# Anderson's bound from overlapping clusters, with boundary terms: 6 electrons in 5 orbitals of 1,2,4-triazole with its C3–H7 bond stretched to 1.20 Å

1,2,4-triazole (C₂H₃N₃, SMILES c1nc[nH]n1, with its heavy atoms numbered from the left), with its C3–H7 bond stretched from 1.07 to 1.20 Å. Bond lengths in Å: N2–C3 1.31; C3–N4 1.35. We keep 6 electrons in 5 atom-centred combinations of RHF/6-31G orbitals, and freeze the other 30. They are 1 = p(C3), 2 = p(N4), 3 = sp(C3→H7), 4 = s(H7), 5 = p(N2). Only the Coulomb integrals (pp|qq) and the larger exchange integrals (pq|pq) are kept, and the mean field of the others is included in h.

H = Σ h_pq E_pq + ½ Σ (pq|rs) (E_pq E_rs − δ_qr E_ps), where E_pq = a†_p↑ a_q↑ + a†_p↓ a_q↓. It is defined by these rounded integrals, in units of 5 millihartree, with h_pq = h_qp and (pq|rs) = (qp|rs) = (rs|pq). Any others are zero.
h11 = −470, h22 = −429, h33 = −507, h44 = −377, h55 = −388, h12 = −34, h15 = −34, h25 = 10, h34 = −71
(11|11) = 116, (11|22) = 66, (11|33) = 119, (11|44) = 69, (11|55) = 66, (22|22) = 133, (22|33) = 62, (22|44) = 43, (22|55) = 48, (33|33) = 163, (33|44) = 95, (33|55) = 61, (44|44) = 158, (44|55) = 43, (55|55) = 126
(13|13) = 14

Proved bounds are rounded outwards, and the gaps between them come from the printed numbers. Means, estimates and other approximate numbers below are rounded one at a time, so a list of them can miss its exact total in the last digit, and one that shows as zero may just be small. The bounds and gains that are used to compare choices come from unrounded coefficients, so a proof with rounded ones can differ from them. Choices that are combined are tuned again together, so their gains do not simply add.

The aim is to bound the lowest energy E of 6 electrons from below. If H is a sum of terms H_c on small clusters, and each has the lowest level e_c, then every H_c − e_c is a sum of squares, and E ≥ Σ e_c. Let z1 = E_11 − 1 be the excess of electrons in orbital 1, S1 its spin, T12 = E_12 + E_21 a hop and P12 = (E_12² + E_21²)/2 a pair hop, and so on.

## A trial state

For an upper bound use a Gutzwiller state ψ. Start from the determinant with these molecular orbitals, given as unnormalized combinations of orbitals 1 to 5:
two electrons in each of (16, 50, 0, 0, −7), (0, 0, 25, 21, 0) and (13, −1, 0, 0, 25)
Expand it in occupations of the original orbitals, and multiply each term by g_p for every doubly occupied p, with g = (0.9, 0.65, 0.8, 0.8, 0.6).
Summing exactly over its determinants gives ⟨z⟩ ≈ (−0.07, 0.68, 0.14, −0.14, 0.40) and E ≤ −1776.05.

## Making H short-ranged

Choose a few clusters so that every hop and exchange integral lies in one, preferring those whose couplings are strong and share an orbital: A = {1, 2, 3, 4} and B = {1, 2, 3, 5}. We allow at most three clusters of four orbitals, and stop sooner if an extra one would add little in that respect.
In terms of the z, H has the constant −1506, the linear terms −99 z1 − 143.5 z2 − 95.5 z3 − 48 z4 − 107 z5, and the repulsion ½ Σ J_pq z_p z_q, with J_pq = (pp|qq) − ½ (pq|pq) for p ≠ q and J_pp = (pp|pp). An exchange integral also contributes (pq|pq)(P_pq − 2 S_p·S_q). The repulsion reaches beyond the clusters, so split it into a part that fits inside them and a long-ranged part W(z) that is a sum of squares when the charges add up to zero. The more is kept inside, the less is lost with W. Tuned numerically for clusters that share each term equally, and rounded, the part inside is
24.7 z1² + 68.3 z2² − 0.1 z3² + 10.2 z4² + 73.7 z5² + 34.6 z1 z2 + 15.3 z1 z3 − 15.6 z1 z4 + 43.6 z1 z5 + 0.7 z2 z3 − 6.1 z2 z4 + 60.8 z2 z5 − 55.3 z3 z4 + 5.8 z3 z5
Exact elimination shows that the rest, W, is nonnegative for charges that add up to zero. So W(z − m) ≥ 0 for m = (−0.1, 0.7, 0.1, −0.1, 0.4), which is near ⟨z⟩ and has the same sum as z. Dropping that square leaves W(z) − W(z − m), which has at most a constant and terms that are linear in z. Since Σ z = 1, we can also take a tuned chemical potential μ = −34.9 from every linear term and put it in the constant, which matters because the number of electrons in a cluster is not fixed. Then
H ≥ −1533.183 − 38.61 z1 − 118.16 z2 − 3.99 z3 + 31.28 z4 − 90.64 z5 + 24.7 z1² + 68.3 z2² − 0.1 z3² + 10.2 z4² + 73.7 z5² + 34.6 z1 z2 + 15.3 z1 z3 − 15.6 z1 z4 + 43.6 z1 z5 + 0.7 z2 z3 − 6.1 z2 z4 + 60.8 z2 z5 − 55.3 z3 z4 + 5.8 z3 z5 − 34 T12 − 28 S1·S3 + 14 P13 − 34 T15 + 10 T25 − 71 T34

## Equal shares

Divide each term about equally among the clusters that contain it:
HA = −19.3 z1 − 59.1 z2 − 2 z3 + 31.28 z4 + 12.3 z1² + 34.1 z2² − 0.1 z3² + 10.2 z4² + 17.3 z1 z2 − 17 T12 + 7.7 z1 z3 − 14 S1·S3 + 7 P13 − 15.6 z1 z4 + 0.3 z2 z3 − 6.1 z2 z4 − 55.3 z3 z4 − 71 T34
HB = −19.31 z1 − 59.06 z2 − 1.99 z3 − 90.64 z5 + 12.4 z1² + 34.2 z2² + 73.7 z5² + 17.3 z1 z2 − 17 T12 + 7.6 z1 z3 − 14 S1·S3 + 7 P13 + 43.6 z1 z5 − 34 T15 + 0.4 z2 z3 + 60.8 z2 z5 + 10 T25 + 5.8 z3 z5

| cluster | lowest level, rounded down, with its three best numbers of electrons |
| --- | --- |
| A | −149.6 with 4 (singlet); −149.59 with 5 (doublet); −127.84 with 6 (singlet) |
| B | −95.54 with 4 (singlet); −95.53 with 5 (doublet); −95.47 with 6 (singlet) |

So E ≥ −1533.183 − 149.6 − 95.54 = −1778.323.

## Where the clusters disagree

The bound can be low because we dropped a square, or because the separate ground states of the clusters fail to fit together into one state of all the electrons. To fit, they must at least agree about the orbitals that they share. We compare seven types of operator on those orbitals: charges, squared charges, products of charges, hops, spin couplings, pair hops and hops times charges, by which we mean (z_p + z_q) T_pq. Here are the means in those ground states, for up to three operators of each type, on which they differ most.

| operator | in each cluster | in ψ |
| --- | --- | --- |
| z1 | −0.55 in A, 0.01 in B | −0.07 |
| z2 | 0.55 in A, 0.63 in B | 0.68 |
| z3 | 0.18 in A, −1.00 in B | 0.14 |
| z1² | 0.59 in A, 0.43 in B | 0.42 |
| z2² | 0.59 in A, 0.66 in B | 0.70 |
| z3² | 0.42 in A, 1.00 in B | 0.40 |
| z1 z2 | −0.59 in A, −0.16 in B | −0.21 |
| T12 | 1.62 in A, 1.19 in B | 1.16 |
| S1·S2 | −0.30 in A, −0.15 in B | −0.14 |
| P12 | 0.22 in A, 0.12 in B | 0.11 |
| (z1 + z2) T12 | 0.00 in A, 0.46 in B | 0.43 |
| z1 z3 | −0.12 in A, −0.01 in B | −0.01 |
| z2 z3 | 0.12 in A, −0.63 in B | 0.09 |

Adding x times an operator to one cluster and taking it from another leaves the sum unchanged. To first order it raises the bound by x times the difference of the means, so it should be added where its mean is larger. But that holds only until another level of a cluster becomes its lowest, which can be almost at once, as tuning μ tends to leave two levels nearly tied. So the means are only a guide. Even operators that aren't in H can be moved.

Here is the bound when some types of operator may be moved in the best way, with μ and the split of the repulsion tuned again each time (computed, not proved). With exactly equal shares it is about −1778.19, and all the types together would give about −1776.73. To find which of them matter, add them one at a time, best first. Stop at four, or once all the rest would gain less than 1 millihartree or 8% of the remaining gap to the upper bound. Besides rounding, two things can make a proof fall short of these bounds: its tuning favours small coefficients, and leaves W a safety margin.

Alone: charges, −1776.80; squared charges, −1777.97; products of charges, −1776.79; hops, −1777.78; spin couplings, −1777.97; pair hops, −1778.18; hops times charges, −1778.15. Take the products of charges.

## A second bound

Tuned again for that choice, and rounded, the part inside is
2.5 z1² + 43.7 z2² + 0.2 z3² + 14.4 z4² + 60 z5² − 12.2 z1 z2 − 26.4 z1 z4 + 7.6 z1 z5 − 17.4 z2 z3 − 19.8 z2 z4 + 22.4 z2 z5 − 50.8 z3 z4 + 1.4 z3 z5
Exact elimination shows that the new W is also nonnegative for charges that add up to zero. With the same m, and μ = −17.9,
H ≥ −1537.126 − 12.44 z1 − 89.6 z2 − 7.7 z3 + 23.18 z4 − 72.96 z5 + 2.5 z1² + 43.7 z2² + 0.2 z3² + 14.4 z4² + 60 z5² − 12.2 z1 z2 − 26.4 z1 z4 + 7.6 z1 z5 − 17.4 z2 z3 − 19.8 z2 z4 + 22.4 z2 z5 − 50.8 z3 z4 + 1.4 z3 z5 − 34 T12 − 28 S1·S3 + 14 P13 − 34 T15 + 10 T25 − 71 T34

Letting the products of charges move, and rounding, gives
HA = −6.2 z1 − 44.8 z2 − 3.9 z3 + 23.18 z4 + 1.3 z1² + 21.9 z2² + 0.1 z3² + 14.4 z4² − 6.4 z1 z2 − 17 T12 − 9.9 z1 z3 − 14 S1·S3 + 7 P13 − 26.4 z1 z4 − 23.2 z2 z3 − 19.8 z2 z4 − 50.8 z3 z4 − 71 T34
HB = −6.24 z1 − 44.8 z2 − 3.8 z3 − 72.96 z5 + 1.2 z1² + 21.8 z2² + 0.1 z3² + 60 z5² − 5.8 z1 z2 − 17 T12 + 9.9 z1 z3 − 14 S1·S3 + 7 P13 + 7.6 z1 z5 − 34 T15 + 5.8 z2 z3 + 22.4 z2 z5 + 10 T25 + 1.4 z3 z5

| cluster | lowest level, rounded down, with its three best numbers of electrons |
| --- | --- |
| A | −147.9 with 4 (singlet); −147.87 with 5 (doublet); −147.76 with 6 (singlet) |
| B | −92.04 with 4 (singlet); −91.96 with 5 (doublet); −91.88 with 6 (singlet) |

So E ≥ −1537.126 − 147.9 − 92.04 = −1777.066.

The lower bound is at most 1.02 below the upper bound. Evaluating each nonnegative part in ψ shows where that slack lies.

| part | slack |
| --- | --- |
| the dropped square W(z − m) | 0.10 |
| cluster A, above its lowest level | 0.43 |
| cluster B, above its lowest level | 0.48 |
| rounding of the total and of the rows above | 0.01 |

## Result

So, rounding outwards, −1777.07 ≤ E ≤ −1776.05 is proved for this Hamiltonian. The window is 1.02 wide (about 5.1 millihartree). Diagonalizing in floating point gives E ≈ −1776.73, which isn't part of the proof.

# The same method for 6 electrons in 5 orbitals of 1,2,4-triazole with its C3–H7 bond stretched to 1.65 Å

1,2,4-triazole (C₂H₃N₃, SMILES c1nc[nH]n1, with its heavy atoms numbered from the left), with its C3–H7 bond stretched from 1.07 to 1.65 Å. Bond lengths in Å: N2–C3 1.31; C3–N4 1.35. We keep 6 electrons in 5 atom-centred combinations of RHF/6-31G orbitals, and freeze the other 30. They are 1 = p(C3), 2 = p(N4), 3 = sp(C3→H7), 4 = s(H7), 5 = p(N2). Only the Coulomb integrals (pp|qq) and the larger exchange integrals (pq|pq) are kept, and the mean field of the others is included in h.

H = Σ h_pq E_pq + ½ Σ (pq|rs) (E_pq E_rs − δ_qr E_ps), where E_pq = a†_p↑ a_q↑ + a†_p↓ a_q↓. It is defined by these rounded integrals, in units of 5 millihartree, with h_pq = h_qp and (pq|rs) = (qp|rs) = (rs|pq). Any others are zero.
h11 = −452, h22 = −424, h33 = −479, h44 = −345, h55 = −383, h12 = −34, h15 = −34, h25 = 9, h34 = −38
(11|11) = 117, (11|22) = 66, (11|33) = 112, (11|44) = 57, (11|55) = 66, (22|22) = 134, (22|33) = 60, (22|44) = 39, (22|55) = 48, (33|33) = 148, (33|44) = 76, (33|55) = 59, (44|44) = 139, (44|55) = 38, (55|55) = 126
(13|13) = 13

The aim is to bound the lowest energy E of 6 electrons from below.

## A trial state

For an upper bound use a Gutzwiller state ψ. Start from the determinant with these molecular orbitals, given as unnormalized combinations of orbitals 1 to 5:
two electrons in each of (6, 20, 0, 0, −3), (0, 0, 20, 17, 0) and (10, −1, 0, 0, 20)
Expand it in occupations of the original orbitals, and multiply each term by g_p for every doubly occupied p, with g = (0.9, 0.65, 0.65, 0.65, 0.6).
Summing exactly over its determinants gives ⟨z⟩ ≈ (−0.10, 0.69, 0.10, −0.10, 0.41) and E ≤ −1673.62.

## Making H short-ranged

Choose a few clusters so that every hop and exchange integral lies in one, preferring those whose couplings are strong and share an orbital: A = {1, 2, 3, 4} and B = {1, 2, 3, 5}. We allow at most three clusters of four orbitals, and stop sooner if an extra one would add little in that respect.
In terms of the z, H has the constant −1468.5, the linear terms −99 z1 − 144 z2 − 104.5 z3 − 65.5 z4 − 109 z5, and the repulsion ½ Σ J_pq z_p z_q, with J_pq = (pp|qq) − ½ (pq|pq) for p ≠ q and J_pp = (pp|pp). An exchange integral also contributes (pq|pq)(P_pq − 2 S_p·S_q). The repulsion reaches beyond the clusters, so split it into a part that fits inside them and a long-ranged part W(z) that is a sum of squares when the charges add up to zero. Tuned numerically for clusters that share each term equally, and rounded, the part inside is
36.7 z1² + 78.7 z2² + 1.9 z3² + 16.2 z4² + 77.6 z5² + 56 z1 z2 + 12.5 z1 z3 − 17.3 z1 z4 + 58.9 z1 z5 + 0.5 z2 z3 − 1.8 z2 z4 + 74.4 z2 z5 − 49.3 z3 z4 + 2.3 z3 z5
Exact elimination shows that the rest, W, is nonnegative for charges that add up to zero. So W(z − m) ≥ 0 for m = (−0.1, 0.7, 0.1, −0.1, 0.4), which is near ⟨z⟩ and has the same sum as z. Dropping that square leaves W(z) − W(z − m), which has at most a constant and terms that are linear in z. Since Σ z = 1, we can also take a tuned chemical potential μ = −44.1 from every linear term and put it in the constant, which matters because the number of electrons in a cluster is not fixed. Then
H ≥ −1498.244 − 47.55 z1 − 125.97 z2 − 3.48 z3 + 16.8 z4 − 93.9 z5 + 36.7 z1² + 78.7 z2² + 1.9 z3² + 16.2 z4² + 77.6 z5² + 56 z1 z2 + 12.5 z1 z3 − 17.3 z1 z4 + 58.9 z1 z5 + 0.5 z2 z3 − 1.8 z2 z4 + 74.4 z2 z5 − 49.3 z3 z4 + 2.3 z3 z5 − 34 T12 − 26 S1·S3 + 13 P13 − 34 T15 + 9 T25 − 38 T34

## Equal shares

Divide each term about equally among the clusters that contain it:
HA = −23.8 z1 − 63 z2 − 1.7 z3 + 16.8 z4 + 18.4 z1² + 39.4 z2² + 0.9 z3² + 16.2 z4² + 28 z1 z2 − 17 T12 + 6.3 z1 z3 − 13 S1·S3 + 6.5 P13 − 17.3 z1 z4 + 0.3 z2 z3 − 1.8 z2 z4 − 49.3 z3 z4 − 38 T34
HB = −23.75 z1 − 62.97 z2 − 1.78 z3 − 93.9 z5 + 18.3 z1² + 39.3 z2² + z3² + 77.6 z5² + 28 z1 z2 − 17 T12 + 6.2 z1 z3 − 13 S1·S3 + 6.5 P13 + 58.9 z1 z5 − 34 T15 + 0.2 z2 z3 + 74.4 z2 z5 + 9 T25 + 2.3 z3 z5

| cluster | lowest level, rounded down, with its three best numbers of electrons |
| --- | --- |
| A | −84.29 with 2 (singlet); −84.22 with 4 (singlet); −84.27 with 5 (doublet) |
| B | −92.27 with 4 (singlet); −94.45 with 5 (doublet); −94.51 with 6 (singlet) |

So E ≥ −1498.244 − 84.29 − 94.51 = −1677.044.

## Where the clusters disagree

The bound can be low because we dropped a square, or because the separate ground states of the clusters fail to fit together into one state of all the electrons. Here are the means in those ground states, for up to three operators of each type, on which they differ most.

| operator | in each cluster | in ψ |
| --- | --- | --- |
| z1 | −0.61 in A, −0.09 in B | −0.10 |
| z2 | 0.61 in A, 0.74 in B | 0.69 |
| z3 | −1.00 in A, 1.00 in B | 0.10 |
| z1² | 0.64 in A, 0.43 in B | 0.43 |
| z2² | 0.64 in A, 0.76 in B | 0.71 |
| z1 z2 | −0.64 in A, −0.20 in B | −0.23 |
| T12 | 1.55 in A, 1.05 in B | 1.15 |
| S1·S2 | −0.27 in A, −0.11 in B | −0.13 |
| P12 | 0.20 in A, 0.10 in B | 0.10 |
| (z1 + z2) T12 | 0.00 in A, 0.39 in B | 0.41 |
| z1 z3 | 0.61 in A, −0.09 in B | −0.01 |
| z2 z3 | −0.61 in A, 0.74 in B | 0.07 |

Here is the bound when some types of operator may be moved in the best way, with μ and the split of the repulsion tuned again each time (computed, not proved). With exactly equal shares it is about −1676.85, and all the types together would give about −1674.54.

Alone: charges, −1674.58; squared charges, −1676.34; products of charges, −1675.06; hops, −1676.26; spin couplings, −1676.44; pair hops, −1676.79; hops times charges, −1676.81. Take the charges.

## A second bound

Tuned again for that choice, and rounded, the part inside is
3.1 z1² + 41.2 z2² + 0.9 z3² + 30 z4² + 41.7 z5² − 15.1 z1 z2 − 15.1 z1 z4 − 10.6 z1 z5 − 15.8 z2 z3 − 3.3 z2 z4 + z2 z5 − 36.5 z3 z4 − 12.4 z3 z5
Exact elimination shows that the new W is also nonnegative for charges that add up to zero. With the same m, and μ = −23.7,
H ≥ −1516.571 + 4.37 z1 − 70.14 z2 − 6.36 z3 − 0.85 z4 − 39.68 z5 + 3.1 z1² + 41.2 z2² + 0.9 z3² + 30 z4² + 41.7 z5² − 15.1 z1 z2 − 15.1 z1 z4 − 10.6 z1 z5 − 15.8 z2 z3 − 3.3 z2 z4 + z2 z5 − 36.5 z3 z4 − 12.4 z3 z5 − 34 T12 − 26 S1·S3 + 13 P13 − 34 T15 + 9 T25 − 38 T34

Letting the charges move, and rounding, gives
HA = −4.4 z1 − 44.1 z2 − 16.5 z3 − 0.85 z4 + 1.6 z1² + 20.6 z2² + 0.5 z3² + 30 z4² − 7.5 z1 z2 − 17 T12 − 13 S1·S3 + 6.5 P13 − 15.1 z1 z4 − 7.9 z2 z3 − 3.3 z2 z4 − 36.5 z3 z4 − 38 T34
HB = 8.77 z1 − 26.04 z2 + 10.14 z3 − 39.68 z5 + 1.5 z1² + 20.6 z2² + 0.4 z3² + 41.7 z5² − 7.6 z1 z2 − 17 T12 − 13 S1·S3 + 6.5 P13 − 10.6 z1 z5 − 34 T15 − 7.9 z2 z3 + z2 z5 + 9 T25 − 12.4 z3 z5

| cluster | lowest level, rounded down, with its three best numbers of electrons |
| --- | --- |
| A | −83.68 with 4 (singlet); −83.66 with 5 (doublet); −83.56 with 6 (singlet) |
| B | −74.47 with 4 (singlet); −74.44 with 5 (doublet); −74.48 with 6 (singlet) |

So E ≥ −1516.571 − 83.68 − 74.48 = −1674.731.

The lower bound is at most 1.12 below the upper bound.

| part | slack |
| --- | --- |
| the dropped square W(z − m) | 0.08 |
| cluster A, above its lowest level | 0.54 |
| cluster B, above its lowest level | 0.49 |
| rounding of the total and of the rows above | 0.01 |

## Result

So, rounding outwards, −1674.74 ≤ E ≤ −1673.62 is proved for this Hamiltonian. The window is 1.12 wide (about 5.6 millihartree). Diagonalizing in floating point gives E ≈ −1674.54, which isn't part of the proof.

# The same method for 6 electrons in 5 orbitals of 1,2,4-triazole with its C3–H7 bond stretched to 2.30 Å

1,2,4-triazole (C₂H₃N₃, SMILES c1nc[nH]n1, with its heavy atoms numbered from the left), with its C3–H7 bond stretched from 1.07 to 2.30 Å. Bond lengths in Å: N2–C3 1.31; C3–N4 1.35. We keep 6 electrons in 5 atom-centred combinations of RHF/6-31G orbitals, and freeze the other 30. They are 1 = p(C3), 2 = p(N4), 3 = sp(C3→H7), 4 = s(H7), 5 = p(N2). Only the Coulomb integrals (pp|qq) and the larger exchange integrals (pq|pq) are kept, and the mean field of the others is included in h.

H = Σ h_pq E_pq + ½ Σ (pq|rs) (E_pq E_rs − δ_qr E_ps), where E_pq = a†_p↑ a_q↑ + a†_p↓ a_q↓. It is defined by these rounded integrals, in units of 5 millihartree, with h_pq = h_qp and (pq|rs) = (qp|rs) = (rs|pq). Any others are zero.
h11 = −437, h22 = −419, h33 = −449, h44 = −302, h55 = −379, h12 = −34, h15 = −34, h25 = 9, h34 = −19
(11|11) = 118, (11|22) = 66, (11|33) = 107, (11|44) = 45, (11|55) = 66, (22|22) = 134, (22|33) = 59, (22|44) = 34, (22|55) = 48, (33|33) = 135, (33|44) = 58, (33|55) = 58, (44|44) = 123, (44|55) = 34, (55|55) = 126
(13|13) = 12

The aim is to bound the lowest energy E of 6 electrons from below.

## A trial state

For an upper bound use a Gutzwiller state ψ. Start from the determinant with these molecular orbitals, given as unnormalized combinations of orbitals 1 to 5:
two electrons in each of (16, 50, 0, 0, −7), (0, 0, 25, 22, 0) and (13, −1, 0, 0, 25)
Expand it in occupations of the original orbitals, and multiply each term by g_p for every doubly occupied p, with g = (0.9, 0.65, 0.45, 0.45, 0.6).
Summing exactly over its determinants gives ⟨z⟩ ≈ (−0.07, 0.68, 0.04, −0.04, 0.40) and E ≤ −1589.37.

## Making H short-ranged

Choose a few clusters so that every hop and exchange integral lies in one, preferring those whose couplings are strong and share an orbital: A = {1, 2, 3, 4} and B = {1, 2, 3, 5}. We allow at most three clusters of four orbitals, and stop sooner if an extra one would add little in that respect.
In terms of the z, H has the constant −1417, the linear terms −100 z1 − 145 z2 − 105.5 z3 − 69.5 z4 − 110 z5, and the repulsion ½ Σ J_pq z_p z_q, with J_pq = (pp|qq) − ½ (pq|pq) for p ≠ q and J_pp = (pp|pp). An exchange integral also contributes (pq|pq)(P_pq − 2 S_p·S_q). The repulsion reaches beyond the clusters, so split it into a part that fits inside them and a long-ranged part W(z) that is a sum of squares when the charges add up to zero. Tuned numerically for clusters that share each term equally, and rounded, the part inside is
23.3 z1² + 64.2 z2² + 12.9 z3² + 25.9 z4² + 64.5 z5² + 27.6 z1 z2 + 10.8 z1 z3 − 26.2 z1 z4 + 32 z1 z5 + 1.7 z2 z3 − 4.3 z2 z4 + 46.8 z2 z5 − 32.2 z3 z4 + 5 z3 z5
Exact elimination shows that the rest, W, is nonnegative for charges that add up to zero. So W(z − m) ≥ 0 for m = (−0.1, 0.7, 0, 0, 0.4), which is near ⟨z⟩ and has the same sum as z. Dropping that square leaves W(z) − W(z − m), which has at most a constant and terms that are linear in z. Since Σ z = 1, we can also take a tuned chemical potential μ = −36 from every linear term and put it in the constant, which matters because the number of electrons in a cluster is not fixed. Then
H ≥ −1450.777 − 30.66 z1 − 108.44 z2 − 17.21 z3 − 0.21 z4 − 77.76 z5 + 23.3 z1² + 64.2 z2² + 12.9 z3² + 25.9 z4² + 64.5 z5² + 27.6 z1 z2 + 10.8 z1 z3 − 26.2 z1 z4 + 32 z1 z5 + 1.7 z2 z3 − 4.3 z2 z4 + 46.8 z2 z5 − 32.2 z3 z4 + 5 z3 z5 − 34 T12 − 24 S1·S3 + 12 P13 − 34 T15 + 9 T25 − 19 T34

## Equal shares

Divide each term about equally among the clusters that contain it:
HA = −15.3 z1 − 54.2 z2 − 8.6 z3 − 0.21 z4 + 11.7 z1² + 32.1 z2² + 6.5 z3² + 25.9 z4² + 13.8 z1 z2 − 17 T12 + 5.4 z1 z3 − 12 S1·S3 + 6 P13 − 26.2 z1 z4 + 0.8 z2 z3 − 4.3 z2 z4 − 32.2 z3 z4 − 19 T34
HB = −15.36 z1 − 54.24 z2 − 8.61 z3 − 77.76 z5 + 11.6 z1² + 32.1 z2² + 6.4 z3² + 64.5 z5² + 13.8 z1 z2 − 17 T12 + 5.4 z1 z3 − 12 S1·S3 + 6 P13 + 32 z1 z5 − 34 T15 + 0.9 z2 z3 + 46.8 z2 z5 + 9 T25 + 5 z3 z5

| cluster | lowest level, rounded down, with its three best numbers of electrons |
| --- | --- |
| A | −50.62 with 4 (singlet); −50.61 with 5 (doublet); −50.63 with 7 (doublet) |
| B | −78.43 with 4 (singlet); −91.42 with 5 (doublet); −91.45 with 6 (singlet) |

So E ≥ −1450.777 − 50.63 − 91.45 = −1592.857.

## Where the clusters disagree

The bound can be low because we dropped a square, or because the separate ground states of the clusters fail to fit together into one state of all the electrons. Here are the means in those ground states, for up to three operators of each type, on which they differ most.

| operator | in each cluster | in ψ |
| --- | --- | --- |
| z1 | 0.48 in A, −0.08 in B | −0.07 |
| z2 | 0.52 in A, 0.74 in B | 0.68 |
| z1² | 0.48 in A, 0.42 in B | 0.42 |
| z2² | 0.52 in A, 0.76 in B | 0.70 |
| z1 z2 | 0.00 in A, −0.19 in B | −0.21 |
| T12 | 1.00 in A, 1.05 in B | 1.16 |
| S1·S2 | 0.00 in A, −0.11 in B | −0.14 |
| P12 | 0.00 in A, 0.09 in B | 0.11 |
| (z1 + z2) T12 | 1.00 in A, 0.41 in B | 0.43 |
| z1 z3 | 0.48 in A, −0.08 in B | 0.00 |
| z2 z3 | 0.52 in A, 0.74 in B | 0.03 |

Here is the bound when some types of operator may be moved in the best way, with μ and the split of the repulsion tuned again each time (computed, not proved). With exactly equal shares it is about −1592.72, and all the types together would give about −1590.30.

Alone: charges, −1590.51; squared charges, −1592.17; products of charges, −1591.40; hops, −1592.20; spin couplings, −1592.17; pair hops, −1592.70; hops times charges, −1592.69. Take the charges.

Adding next: squared charges, −1590.40; products of charges, −1590.48; hops, −1590.51; spin couplings, −1590.41; pair hops, −1590.48; hops times charges, −1590.50. Take the squared charges.

## A second bound

Tuned again for that choice, and rounded, the part inside is
8 z1² + 38.3 z2² + 19.7 z3² + 49.5 z4² + 35.5 z5² − 13.6 z1 z2 + 7.8 z1 z3 − 12.4 z1 z4 − 12.4 z1 z5 − 11.9 z2 z3 − 1.1 z2 z4 − 8.1 z2 z5 − 1.7 z3 z4 − 11.8 z3 z5
Exact elimination shows that the new W is also nonnegative for charges that add up to zero. With the same m, and μ = −22,
H ≥ −1464.973 − 1.12 z1 − 68.34 z2 − 15.27 z3 − 15.07 z4 − 34.57 z5 + 8 z1² + 38.3 z2² + 19.7 z3² + 49.5 z4² + 35.5 z5² − 13.6 z1 z2 + 7.8 z1 z3 − 12.4 z1 z4 − 12.4 z1 z5 − 11.9 z2 z3 − 1.1 z2 z4 − 8.1 z2 z5 − 1.7 z3 z4 − 11.8 z3 z5 − 34 T12 − 24 S1·S3 + 12 P13 − 34 T15 + 9 T25 − 19 T34

Letting the charges and squared charges move, and rounding, gives
HA = −4.3 z1 − 40.9 z2 − 24 z3 − 15.07 z4 + 0.7 z1² + 16.9 z2² + 18.9 z3² + 49.5 z4² − 6.8 z1 z2 − 17 T12 + 3.9 z1 z3 − 12 S1·S3 + 6 P13 − 12.4 z1 z4 − 6 z2 z3 − 1.1 z2 z4 − 1.7 z3 z4 − 19 T34
HB = 3.18 z1 − 27.44 z2 + 8.73 z3 − 34.57 z5 + 7.3 z1² + 21.4 z2² + 0.8 z3² + 35.5 z5² − 6.8 z1 z2 − 17 T12 + 3.9 z1 z3 − 12 S1·S3 + 6 P13 − 12.4 z1 z5 − 34 T15 − 5.9 z2 z3 − 8.1 z2 z5 + 9 T25 − 11.8 z3 z5

| cluster | lowest level, rounded down, with its three best numbers of electrons |
| --- | --- |
| A | −51.19 with 4 (singlet); −51.17 with 5 (doublet); −51.18 with 7 (doublet) |
| B | −74.31 with 4 (singlet); −74.35 with 5 (doublet); −74.32 with 6 (singlet) |

So E ≥ −1464.973 − 51.19 − 74.35 = −1590.513.

The lower bound is at most 1.15 below the upper bound.

| part | slack |
| --- | --- |
| the dropped square W(z − m) | 0.07 |
| cluster A, above its lowest level | 0.67 |
| cluster B, above its lowest level | 0.40 |
| rounding of the total and of the rows above | 0.01 |

## Result

So, rounding outwards, −1590.52 ≤ E ≤ −1589.37 is proved for this Hamiltonian. The window is 1.15 wide (about 5.8 millihartree). Diagonalizing in floating point gives E ≈ −1590.29, which isn't part of the proof.